Temple's bound for an excited level of Be₂He₂H₃¹⁴⁺ as a piece of the square lattice

Nuclei 1–7, of charges 2, 1, 1, 4, 1, 4, 2, are fixed in the xy plane at (0,0), (0,1), (0,2), (1,0), (1,2), (2,1) and (2,2). An electron in ℝ³, at distances r₁, …, r₇ from them, has H = −½Δ − 2/r₁ − 1/r₂ − 1/r₃ − 4/r₄ − 1/r₅ − 4/r₆ − 2/r₇ in atomic units. We enclose the lowest level E that transforms like z under C₂v, about the centroid, from a trial function's mean ⟨H⟩ and variance σ².

Bounds are rounded outwards (lower ones down, upper ones up), and gaps come from the printed numbers. Each basis's ⟨H⟩ and Eckart's numerator are rounded up, and ρ and Eckart's denominator down.

The point group C₂v makes the sites within {1,7}, {2,5} and {4,6} equivalent. The distances, which the sums use unrounded, are
site | to 1 | to 2 | to 3 | to 4 | to 5 | to 6 | to 7 | others' charge/distance, summed
1 | 0 | 1 | 2 | 1 | 2.24 | 2.24 | 2.83 | 8.44
2 | 1 | 0 | 1 | 1.41 | 1.41 | 2 | 2.24 | 9.43
3 | 2 | 1 | 0 | 2.24 | 1 | 2.24 | 2 | 7.58
4 | 1 | 1.41 | 2.24 | 0 | 2 | 1.41 | 2.24 | 7.38

All trial functions below have E's symmetry. If ρ is at most the next level of that symmetry, then ⟨(H−E)(H−ρ)⟩ ≥ 0, so E ≥ ⟨H⟩ − σ²/(ρ − ⟨H⟩) once ⟨H⟩ < ρ. Birman–Schwinger with N Sturmian shells on each of the 7 sites and a bounded tail certifies these floors under the first three such levels:
N | lowest | second | third | time
2 | −16.2 | −14.3 | −13.5 | 30 ms
4 | −9.87 | −7.80 | −7.47 | 30 ms
6 | −9.14 | −7.04 | −6.33 | 40 ms
8 | −9.06 | −6.96 | −6.14 | 80 ms
12 | −9.03 | −6.95 | −6.11 | 1.3 s
13 | −9.028 | −6.941 | −6.102 | 2.1 s
So take ρ = −6.95.

Now give each site Gaussians with exponents 0.06×2.5ʲ, j = 0–16 for p, 0–7 for d and 2–5 for f, and keep their combinations of that symmetry; the interval integrals take 17 s. Temple uses the Ritz vector, and Lehmann's bound is Temple's maximized over the basis, which grows in j or in angular momentum, whichever gives the smaller σ². The split is the percentage of σ² within 0.05 of a site, from 0.05 to 0.5, and beyond 0.5 (uncertified).
basis | size | ⟨H⟩ | σ² ≤ | split | Temple | Lehmann | its gap/(−E)
p, j≤4 | 20 | −8.798 | 1.77 | 1/46/53 | −9.76 | −9.62 | 9.1%
pd, j≤4 | 55 | −8.982 | 0.955 | 1/71/28 | −9.46 | −9.29 | 3.4%
pd, j≤6 | 77 | −9.010 | 0.253 | 7/38/55 | −9.14 | −9.12 | 1.2%
pdf, j≤6 | 121 | −9.0224 | 0.125 | 14/72/14 | −9.083 | −9.065 | 0.47%
pdf, j≤8 | 136 | −9.0229 | 0.0277 | 22/18/60 | −9.037 | −9.035 | 0.13%
pdf, j≤11 | 148 | −9.02293 | 0.0201 | 2/15/83 | −9.0327 | −9.0299 | 0.077%
pdf, j≤16 | 168 | −9.02293 | 0.0201 | 1/16/83 | −9.0327 | −9.0298 | 0.076%
In the last row Temple's bound is 0.0201/2.07 ≈ 0.0097 under ⟨H⟩, and doesn't beat the Sturmian floor −9.028.

Raising the top exponent from 15 to 92 divides σ² by 4.5 and lifts Temple's bound by 0.046, while the unrounded ⟨H⟩ moves by 0.0004. In the row pd, j≤4, Lehmann's vector cuts Temple's error, measured from −9.02293, 1.6-fold although only 71% of it is the wanted state; 28% is the last row's second Ritz state, at −6.94.

Leaving out some of the 168 functions moves the two unrounded bounds as follows:
left out | ⟨H⟩ rises by | Lehmann falls by
j>8 | 4.3×10⁻⁶ | 0.0045
exponents up to 0.15 | 1.9×10⁻⁵ | 0.00011
d | 0.035 | 0.095
f | 0.012 | 0.037
those on {1,7} | 0.0022 | 0.0083
those on {2,5} | 0.0024 | 0.0017
those on {3} | 7.8×10⁻⁵ | 0.00031
those on {4,6} | 0.40 | 0.31

The second level's floor from N = 2, −14.3, is under E itself and can't serve as ρ. With ρ = −7.8 from N = 4, Temple's last gap would be 0.016 in place of 0.0097. Lehmann's method with two levels under ρ = −6.11 gives E ≥ −9.0271. Its floor for the second level of this symmetry is no better than the Sturmian one, which, with the second Ritz value, puts that level in [−6.9410, −6.9376], which is [2.0819, 2.0895] above E. By Eckart's inequality, at most (⟨H⟩ − E)/(ρ − E) ≤ 0.0042/2.07 ≤ 0.0021 of the last Ritz vector's squared norm lies outside the true state. Altogether −9.0271 ≤ E ≤ −9.02293.